Bounds on the spin states of a dimer of face-sharing t₂g ions with four electrons

The cluster has six orbitals and four electrons, with model parameters in eV:
- ion A: orbitals a, e and e′ at ε = 0; U = 1.5, J = 0.3
- ion B: orbitals a, e and e′ at ε = −0.5; U = 1.5, J = 0.3
Each atom has Σ εᵢnᵢ + U Σ nᵢ↑nᵢ↓, plus Kanamori's (U − 5J/2)nᵢnⱼ − 2J Sᵢ·Sⱼ + J(c†ᵢ↑c†ᵢ↓cⱼ↓cⱼ↑ + h.c.) for each pair of its orbitals. The hopping −t Σσ (c†ᵢσ cⱼσ + h.c.) has t = 1.4 for A(a)–B(a); t = −0.35 for A(e)–B(e) and A(e′)–B(e′).

E(S) is this finite model's lowest energy with total spin S, measured from 0.2 eV, the rounded minimum without hopping. Which spin is lowest, and how much of the Hilbert space does a proof need?

Bounds are rounded outwards (lower ones down, upper ones up, after a tiny safety margin that can shift even round values). Unless stated otherwise, differences and percentages come from the printed numbers.

Write n(s) for an atom with n electrons and spin s. The atomic multiplets used below are
- A: 0(0) at 0; 1(1/2) at 0; 2(1) at 0.6; 2(0) at 1.2 and 2.1; 3(3/2) at 1.8; 3(1/2) at 2.7 and 3.3
- B: 1(1/2) at −0.5; 2(1) at −0.4; 2(0) at 0.2 and 1.1; 3(3/2) at 0.3; 3(1/2) at 1.2 and 1.8; 4(1) at 3.1; 4(0) at 3.7

Sort the states of spin S into classes by the multiplet on each atom. If a state's parts have lengths xₖ, then ⟨H⟩ ≥ Σ fₖxₖ² − 2Σ τₖₗxₖxₗ, where fₖ is class k's atomic energy and τₖₗ, for l < k, is the norm of the hopping between two classes. So this comparison matrix's lowest eigenvalue bounds E(S) from below. H also conserves the parity of the electron count in each of {A(a), B(a)}, {A(e), B(e)} and {A(e′), B(e′)}, so each parity sector can have its own matrix, and E(S) is at least the least of their bounds. Numerically a lowest state lies in (even, even, even) for S = 0, (even, odd, odd) for S = 1 and (odd, odd, even) for S = 2. There the matrix has 13 classes for S = 0, 13 classes for S = 1 and three classes for S = 2, of which the table lists the main ones.

class | A B | f | τ to earlier rows, S = 0 | τ to earlier rows, S = 1 | τ to earlier rows, S = 2 | x² at the bound, S = 1 | true weight
1 | 2(1) 2(1) | 0 | – | – | – | 0.175 | 0.207
2 | 1(1/2) 3(3/2) | 0.1 | no such state | 0.286 to 1 | 1.44 to 1 | 0.132 | 0.179
3 | 2(0) 2(1) | 0.6 | no such state | 1.38 to 2 | no such state | 0.158 | 0.150
4 | 2(1) 2(0) | 0.6 | no such state | – | no such state | 0.111 | 0.088
5 | 1(1/2) 3(1/2) | 1 | 1.29 to 1 | 1.05 to 1, 1.00 to 3, 0.903 to 4 | no such state | 0.136 | 0.122
6 | 3(3/2) 1(1/2) | 1.1 | no such state | 0.286 to 1, 1.38 to 4 | 1.44 to 1 | 0.041 | 0.031
7 | 2(0) 2(0) | 1.2 | 1.64 to 5 | no such state | no such state | – | –
8 | 1(1/2) 3(1/2) | 1.6 | 1.35 to 1, 1.03 to 7 | 0.990 to 1, 0.742 to 3, 0.742 to 4 | no such state | 0.057 | 0.054
9 | 3(1/2) 1(1/2) | 2 | 1.29 to 1, 1.64 to 7 | 1.05 to 1, 0.903 to 3, 1.00 to 4 | no such state | 0.070 | 0.055
10 | 2(0) 2(0) | 1.2 + 1.1 − 0.2 = 2.1 | 1.34 to 8, 1.16 to 9 | no such state | no such state | – | –
11 | 2(0) 2(0) | 2.1 + 0.2 − 0.2 = 2.1 | 1.16 to 5, 0.670 to 8 | no such state | no such state | – | –
12 | 3(1/2) 1(1/2) | 2.6 | 1.35 to 1, 1.03 to 7, 0.670 to 10, 1.34 to 11 | 0.990 to 1, 0.742 to 3, 0.742 to 4 | no such state | 0.037 | 0.035
13 | 0(0) 4(1) | 2.9 | no such state | 1.62 to 2, 1.20 to 5, 0.350 to 8 | no such state | 0.036 | 0.043
14 | 0(0) 4(0) | 3.5 | 2.01 to 5, 1.16 to 8 | no such state | no such state | – | –
the rest | … | … | … | … | … | 0.047 | 0.036

With their entries unrounded, the whole matrices' lowest eigenvalues are at least −3.567, −2.996 and −1.808. Next, keep all states below a cut in f. Alone they give an upper bound. Keeping their coupling to the rest, whose own block is replaced by floors from its comparison matrix, gives a lower bound. For S = 1 the cuts keep 42, 102 and 105 of 105 states. The last row is a verified diagonalization, and the others took 0.2 s in all.

method | E(0) | E(1) | E(2)
classes by charge alone | ≥ −2.820 | ≥ −3.258 | ≥ −1.808
classes by multiplet | ≥ −3.682 | ≥ −3.926 | ≥ −1.808
classes by multiplet and parity | ≥ −3.567 | ≥ −3.184 | ≥ −1.808
cut at 1 eV | [−3.567, 0.001] | [−3.162, −1.257] | [−1.550, −1.393]
cut at 3 eV | [−2.297, −2.168] | [−2.483, −2.450] | [−1.550, −1.549]
cut at 6 eV | [−2.297, −2.296] | [−2.483, −2.482] | [−1.550, −1.549]
all states | [−2.2970, −2.2969] | [−2.4826, −2.4825] | [−1.5499, −1.5498]

For S = 1 the multiplet bound in the sector shown misses the last row's upper end by 0.5135 eV, or 21% of |E(1)|, which measures the gain from hopping. Making the true state's couplings between classes all negative accounts for 9% of the unrounded slack; that part is interference around loops of classes. Finer classes needn't help: for S = 0 and 1, splitting the charge classes by multiplet lowers the bound. The ground state is a triplet, and the singlet is 185.5 to 185.7 meV higher. Given its upper bound, the rows down to the cut at 3 eV already exclude the other spins shown. Comparing the bounds by multiplet and parity with each other would wrongly favour S = 0.

With every hopping scaled, the bound by multiplet and parity and a numerical eigenvector give these brackets.

factor | E(0) | E(1) | E(2) | width/|E(1)|
0.25 | [−0.311, −0.232] | [−0.389, −0.263] | [−0.368, −0.329] | 48%
0.5 | [−1.221, −0.799] | [−1.215, −0.909] | [−0.830, −0.723] | 34%
1.5 | [−6.057, −3.936] | [−5.246, −4.152] | [−2.810, −2.399] | 26%
2 | [−8.588, −5.622] | [−7.336, −5.855] | [−3.819, −3.258] | 25%